The dipole moment μ_z of 4-(dimethylamino)pyridine from density matrices under an energy cap

4-(Dimethylamino)pyridine, C₇H₁₀N₂, has the SMILES CN(C)c1ccncc1, whose order numbers its heavy atoms. Its heavy atoms are held planar, with these (x, y, z) in Å and their images under x → −x and y → −y: C1 (0, −1.26, 1.85), N2 (0, 0, 1.12), C4 (0, 0, −0.25), C5 (0, 1.20, −1.00), C6 (0, 1.13, −2.39), N7 (0, 0, −3.11), H on C1 (−0.89, −1.86, 1.62), H on C1 (0, −1.05, 2.92). The other hydrogens lie on the outer bisectors, with C–H = 1.09 Å. π means odd in x. Ĥ is the Coulomb Hamiltonian of 8 of its 12 valence π electrons (58 electrons in all are frozen) in 8 orbitals: π₃² π₄² π₅² π₆² of Hartree–Fock (RHF) in 6-31G, and the lowest 4 of the 5 virtual π combinations closest to the STO-3G space. Its rounded integrals define a finite-basis problem, not the continuum one. Energies are in mEh, with totals counted from E(RHF) = −379.616 Eh. The Fock levels are π₃ −532 (22% on N7), π₄ −435 (27% on N2), π₅ −344 (27% each on C5 and C9), π₆ −303 (33% on N2), π₇ 223 (36% on C4), π₈ 230 (27% each on C6 and C8), π₉ 445 (19% on C4) and π₁₀ 640 (53% on H). Percentages are uncertified weights of orbitals on atoms (all H together) and, below, of vectors in excitations i → a of the RHF determinant (only the largest are listed).

ψ is the lowest of 900 ¹A₁ states (in C₂v), and A is the dipole moment μ_z, Σqz over all charges q, about the centre of nuclear charge (in D). Operators are projected on these states. Enclose ⟨A⟩ in ψ by semidefinite programs over the 583 elements of the one- and two-electron density matrices, given the electron number N, the spin S and an upper bound U on the energy. Bounds are rounded outwards. Widths are taken from the printed bounds; other table entries, intermediate steps and diagnostics use unrounded values.

The one-electron matrix of A has the rounded eigenvalues −10.4, −8.5, −1.5, 2.4, 2.7, 9.4 (×2), 12.9, and the frozen electrons add −15.8. Filling the unrounded ones from either end with 4 pairs gives A₋ = −52 ≤ A ≤ A₊ = 53. Shell by shell, RHF gives −15.836 (frozen electrons) + 2×5.553 (π₃) − 2×1.123 (π₄) + 2×5.745 (π₅) + 2×0.200 (π₆) ≈ 4.9. Every state has ⟨O†O⟩ ≥ 0 for O ~ aa (D), a†a† (Q) and a†a (G), and ⟨O†O + OO†⟩ ≥ 0 for aaa (T1) and a†aa (T2). For O ~ a†a that keep its spin and spatial symmetry, the eigenstate ψ also obeys 13 Brillouin equations ⟨[Ĥ, O]⟩ = 0 (B) and, being the lowest, stability, ⟨[O†, [Ĥ, O]]⟩ ≥ 0 (St). So ⟨A⟩ lies between the extremes of A over all density matrices that pass these tests and have ⟨Ĥ⟩ ≤ U; no gap is needed. With U = −68.76, from full CI, verified dual solutions give these intervals, whose widths are in units of 0.202, the distance from RHF's 4.916 to the uncertified true 4.714:
conditions | largest block | seconds | energy ≥ | ⟨A⟩ | width
D and occupations ≤ 2 | 21 | 0.55 | −1933 | [−28, 51] | 390
DQ | 21 | 0.61 | −301 | [−3, 16] | 94
DQG | 34 | 1.9 | −82 | [2.4, 7.3] | 24
DQG + B | 34 | 2.6 | −82 | [3.8, 6.0] | 11
DQG + T1 + T2 | 260 | 81 | −69.21 | [4.27, 5.17] | 4.5
DQG + T1 + T2 + B | 260 | 76 | −69.21 | [4.55, 4.89] | 1.7

B removes 55% of the DQG width. It cannot raise the energy bound, since the relaxed set is closed under orbital rotations. T1 and T2 take the distance from that bound to U from 13.24 to 0.45, for which a square-root law predicts a width of 4.9×√(0.45/13.24) ≈ 0.90; it is 0.9. Keeping occupations between 0 and 2, DQG + B gives [3.6, 6.3] without D, [3.7, 7.0] without Q and [−3, 15] without G.

On states of this N and S, with the squares O†O sorted by O's spin, the DQG certificates read, with rounded multipliers, A − 2.4 ⪰ 0.0866(U − Ĥ) + squares, whose mean in ψ includes 43% from singlet G, 31% from triplet G and 15% from singlet D; and 7.3 − A ⪰ 0.105(U − Ĥ) + squares, whose mean in ψ includes 40% from singlet G, 26% from triplet G and 15% from singlet Q. DQG's extreme one-electron density matrices (uncertified) differ most in:
element | of A | at the minimum | in ψ | at the maximum
π₆–π₇ | 4.2 | −0.197 | −0.037 | 0.165
π₅–π₈ | 3.3 | −0.080 | 0.031 | 0.110
π₄–π₉ | 0.6 | −0.023 | 0.001 | 0.024
π₄–π₇ | 0.5 | −0.024 | −0.028 | −0.067
The minimum has |⟨[Ĥ, O]⟩| = 160 for the rotation of π₆ into π₇, and a violated doublet T2 condition, led by a†(π₅) a(π₃) a(π₇). The maximum has |⟨[Ĥ, O]⟩| = 170 for the rotation of π₆ into π₇, and a violated doublet T2 condition, led by a†(π₆) a(π₃) a(π₈).

Looser caps give these intervals, beside the extremes over genuine states under the same cap:
cap U | all ¹A₁ states (uncertified) | DQG | DQG + B | DQG + B + St
none | – | [−52, 53] | [−51, 52] | [−26, 33]
0 (RHF) | [−0.3, 11] | [−1, 12] | [2.2, 8.8] | [2.2, 8.8]
−64.3 (CISD) | [3.4, 6.2] | [2.1, 7.8] | [3.7, 6.2] | [3.7, 6.2]
−68.76 (full CI) | [4.670, 4.759] | [2.4, 7.3] | [3.8, 6.0] | [3.8, 6.0]

Under the RHF cap, DQG + B gives a narrower interval than perfect knowledge of which density matrices belong to states would. With no cap, B and St leave 56% of DQG's interval, and B alone 98%. The RHF value, 4.916, is first excluded by DQG + T1 + T2 + B, and that proves that correlation in this space lowers ⟨A⟩ by 0.02 to 0.37 D. ⟨A⟩ is positive, as DQG is the first to prove.